The lowest band of a two-dimensional electron in a reversing magnetic field

H = −∂²/∂x² + (−i∂/∂y − A(x))² acts in the continuum plane. The field B = A′ is −2 for x < 0, −1 for 0 < x < 1.5 and 1 for x > 1.5, and A(0) = 0. Enclose E, the bottom of the spectrum.

Bounds are rounded outwards (lower ones down, upper ones up), and the least values of G and the parabolas' minima are rounded down. Gaps come from the printed numbers.

Here A = −2x, −x and x − 3 in turn. For ψ = e^(iky)f(x), the potential for f is (A − k)², with lowest level E(k). The commutator of the two velocities gives H ≥ −B ≥ −1. Dropping the field altogether gives 0.

From above, take f = 4 + 3x − x² on −1 < x < 4, and 0 elsewhere.
x | ∫f² | ∫f′² | ∫Af² | ∫A²f²
−1 to 0 | 181/30 | 49/3 | 97/30 | 284/105
0 to 1.5 | 921/20 | 9/2 | −24993/640 | 183429/4480
1.5 to 4 | 625/12 | 125/6 | −14375/384 | 111875/2688
The best k is ⟨A⟩ ≈ −0.7032, with energy 0.4000 + 0.8186 − 0.4945, so E ≤ 0.725.

At k = −0.8, for any continuous F, expanding ∫(f′ + Ff)² ≥ 0 bounds E(k) by the least of G = F′ − F² + (A + 0.8)².
x | F | G | least
below 0 | −1.26 + 1.6x | 0.6524 + 0.832x + 1.44x² | 0.532
0 to 0.25 | −1.26 + 1.44x | 0.4924 + 2.0288x − 1.0736x² | 0.492
0.25 to 0.5 | −1.15 + x | 0.3175 + 0.7x | 0.492
0.5 to 0.75 | −1.07 + 0.84x | 0.3351 + 0.1976x + 0.2944x² | 0.507
0.75 to 1 | −0.98 + 0.72x | 0.3996 − 0.1888x + 0.4816x² | 0.528
1 to 1.25 | −0.78 + 0.52x | 0.5516 − 0.7888x + 0.7296x² | 0.492
1.25 to 1.5 | −0.53 + 0.32x | 0.6791 − 1.2608x + 0.8976x² | 0.505
1.5 to 1.75 | −0.53 + 0.32x | 4.8791 − 4.0608x + 0.8976x² | 0.521
1.75 to 2 | −0.81 + 0.48x | 4.6639 − 3.6224x + 0.7696x² | 0.497
2 to 2.25 | −1.05 + 0.6x | 4.3375 − 3.14x + 0.64x² | 0.512
2.25 to 2.5 | −1.14 + 0.64x | 4.1804 − 2.9408x + 0.5904x² | 0.518
2.5 to 2.75 | −1.14 + 0.64x | 4.1804 − 2.9408x + 0.5904x² | 0.518
2.75 to 3 | −1.03 + 0.6x | 4.3791 − 3.164x + 0.64x² | 0.518
above 3 | −2.23 + x | 0.8671 + 0.06x | 1.047
So E(−0.8) ≥ 0.492, against an uncertified estimate of 0.625.

Outside −5.5 ≤ k ≤ 4, |A − k| ≥ 4 for 0 ≤ x ≤ 1.5. Any zero of A − k then has 2.5 magnetic lengths of uniform field on each side. Cut out with Neumann ends, that oscillator starts above 0.98|B|, and the potential is higher everywhere else, so E(k) ≥ 0.98. In between, E(k) − k² is a minimum of functions linear in k, so it's concave and lies above its chords. Fine step potentials bound E(k) at each node:
k | E(k) ≥ | parabola below E back to the last node (rounded) | its minimum
−5.5 | 20.254 | – | –
−1 | 0.660 | k² + 2.1458k + 1.8058 | 0.654 at −1.07
−0.8 | 0.624 | k² + 1.6200k + 1.2800 | 0.623 at −0.81
−0.6 | 0.641 | k² + 1.4850k + 1.1720 | 0.620 at −0.74
0 | 0.875 | k² + 0.9900k + 0.8750 | 0.629 at −0.50
1 | 0.999 | k² − 0.8760k + 0.8750 | 0.683 at 0.44
2 | 0.999 | k² − 3.0000k + 2.9990 | 0.749 at 1.50
3 | 0.999 | k² − 5.0000k + 6.9990 | 0.749 at 2.50
4 | 0.999 | k² − 7.0000k + 12.9990 | 0.749 at 3.50
The weakest stretch, −0.8 to −0.6, gives E ≥ 0.620.

Finite elements at k = −0.768 give E ≤ 0.62404. Adding nodes where the bound is weakest, with each E(k) bounded to five places:
nodes | weakest k | lower | gap/max abs(B) | seconds
2 | 0.26 | −13 | 6.8 | 1
4 | −0.99 | −0.11 | 0.37 | 2
7 | −0.61 | 0.50 | 0.062 | 3
11 | −0.76 | 0.62392 | 6.0e-5 | 4
With 11 nodes, the parabolas stay above the unrounded upper bound outside [−0.8, −0.74], so any minimizing k lies there.

At k = −0.768, ⟨x⟩ ≈ 1.61, ⟨(A − k)²⟩ ≈ 0.284 and E″ ≈ 1.3, and the regions hold 0.0289, 0.4288 and 0.5423 of the state (uncertified). The band dips at least 0.375 below the bulk Landau level 1.